How many s, p and d electrons does Ni¹⁹⁺ have?

Ni¹⁹⁺ (fluorine-like nickel) has 9 electrons and a fixed nucleus, with H = Σᵢ(−½∇ᵢ² − 28/rᵢ) + W (continuum, nonrelativistic, atomic units), where W sums 1/rᵢⱼ over 36 pairs. Let n count the electrons with orbital angular momentum l. Bound ⟨n⟩ in an exact ground state, of energy E.

Bounds are rounded outwards (lower ones down, upper ones up). The gap and percentages come from the printed numbers.

The Hartree–Fock determinant 1s² 2s² 2p⁵ ²P° gives E ≤ −1281.5. So for any number t, a lower bound L on H + tn gives, in the ground state, t⟨n⟩ ≥ L − E ≥ L + 1281.5. Smearing the 9 electrons to Gaussians of width s lowers their repulsion, and their difference from a screening charge (charges q shaped like exp(−r²/a²)) has a positive Coulomb energy. Dropping that square gives Onsager's inequality W ≥ Σᵢu(rᵢ) − D, with u(r) = maxₛ[Σq erf(r/√(a² + s²))/r − 1/(√(2π)s)] and D = ΣΣqq′/√(π(a² + a′²)). That leaves independent electrons, whose lowest levels we add up. At t = 0, (q, a) = (1.53, 0.053), (3.42, 0.14), (4.03, 0.26) gives D ≤ 194.20 (the unrounded sum of self-energies near 17.6, 33.3, 24.9 and cross terms near 39.4, 26.2, 52.7). At a few radii, with one term for each Gaussian and the smeared electron's self-energy last, adding the terms as rounded:

r | best s | u(r) | screened charge 28 − ru
0.05 | 0.045 | 21.1 + 25.3 + 17.0 − 8.9 = 54.5 | 25.3
0.1 | 0.063 | 14.0 + 22.0 + 16.2 − 6.3 = 45.9 | 23.4
0.2 | 0.10 | 7.6 + 15.4 + 13.9 − 4.0 = 32.9 | 21.4
0.5 | 0.25 | 3.04 + 6.75 + 7.66 − 1.60 = 15.85 | 20.1

Lower bounds on the filled levels of −½∇² − 28/r + u are 1s² −338.35, 2s² −65.83, 2p⁵ −62.36, so E ≥ −1120.16 − 194.20 ≥ −1314.4. That gap, 32.9 or 2.6% of the upper bound's size, gets divided by t, so t can't be small, while a large t distorts the atom.

The term tn shifts every level of one l by t, so t > 0 bounds the count from below and t < 0 from above. Each time the screening is refitted and the levels are refilled. An l that the determinant leaves empty is only lowered. The table has the best t of a round series, and, if that gives information, a smaller and a larger one.

l | t | L | count
s | 20 | −1250.9 | ≥ 1.53
s | 50 | −1169.7 | ≥ 2.23
s | 100 | −1069.7 | ≥ 2.11
s | −15 | −1374.4 | ≤ 6.20
s | −30 | −1434.4 | ≤ 5.10
s | −70 | −1695.5 | ≤ 5.92
p | 15 | −1239.4 | ≥ 2.80
p | 30 | −1164.4 | ≥ 3.90
p | 70 | −1107.9 | ≥ 2.48
p | −20 | −1430.9 | ≤ 7.47
p | −50 | −1619.7 | ≤ 6.77
p | −100 | −1969.7 | ≤ 6.89
d | −15 | −1314.4 | ≤ 2.20
d | −30 | −1314.4 | ≤ 1.10
d | −70 | −1497.5 | ≤ 3.09

With the s levels raised by 50, (q, a) = (1.8, 0.058), (4.63, 0.16), (2.5, 0.38) gives D ≤ 182.45 and, per electron, the lower bounds 1s² −290.04, 2p⁶ −63.63, 3p −25.35, so H + tn ≥ −987.21 − 182.45 ≥ −1169.7. Compared with t = 0, the filling has 1 more in 2p and 1 more in 3p, with 2 fewer in 2s. Hence the s count is ≥ (−1169.7 + 1281.5)/50 ≥ 2.23.

With the p levels raised by 30, (q, a) = (1.53, 0.053), (3.42, 0.14), (4.03, 0.26) gives D ≤ 194.20 and, per electron, the lower bounds 1s² −338.35, 2s² −65.83, 2p⁵ −32.36, so H + tn ≥ −970.16 − 194.20 ≥ −1164.4. The filling is that of t = 0. Hence the p count is ≥ (−1164.4 + 1281.5)/30 ≥ 3.90.

With the p levels lowered by 50, (q, a) = (1.8, 0.058), (4.63, 0.16), (2.5, 0.38) gives D ≤ 182.45 and, per electron, the lower bounds 1s² −340.04, 2p⁶ −113.63, 3p −75.35, so H + tn ≥ −1437.21 − 182.45 ≥ −1619.7. Compared with t = 0, the filling has 1 more in 2p and 1 more in 3p, with 2 fewer in 2s. Hence the p count is ≤ (−1619.7 + 1281.5)/(−50) ≤ 6.77.

Taking the best rows, and that each count lies between 0 and 9:

l | determinant | certified
s | 2 + 2 | 2.23 to 5.10
p | 5 | 3.90 to 6.77
d | 0 | 0.00 to 1.10

The lower bounds account for 6.13 of the 9 electrons, or 68%. The table shows a positive mean count for s and p, and leaves that open for d.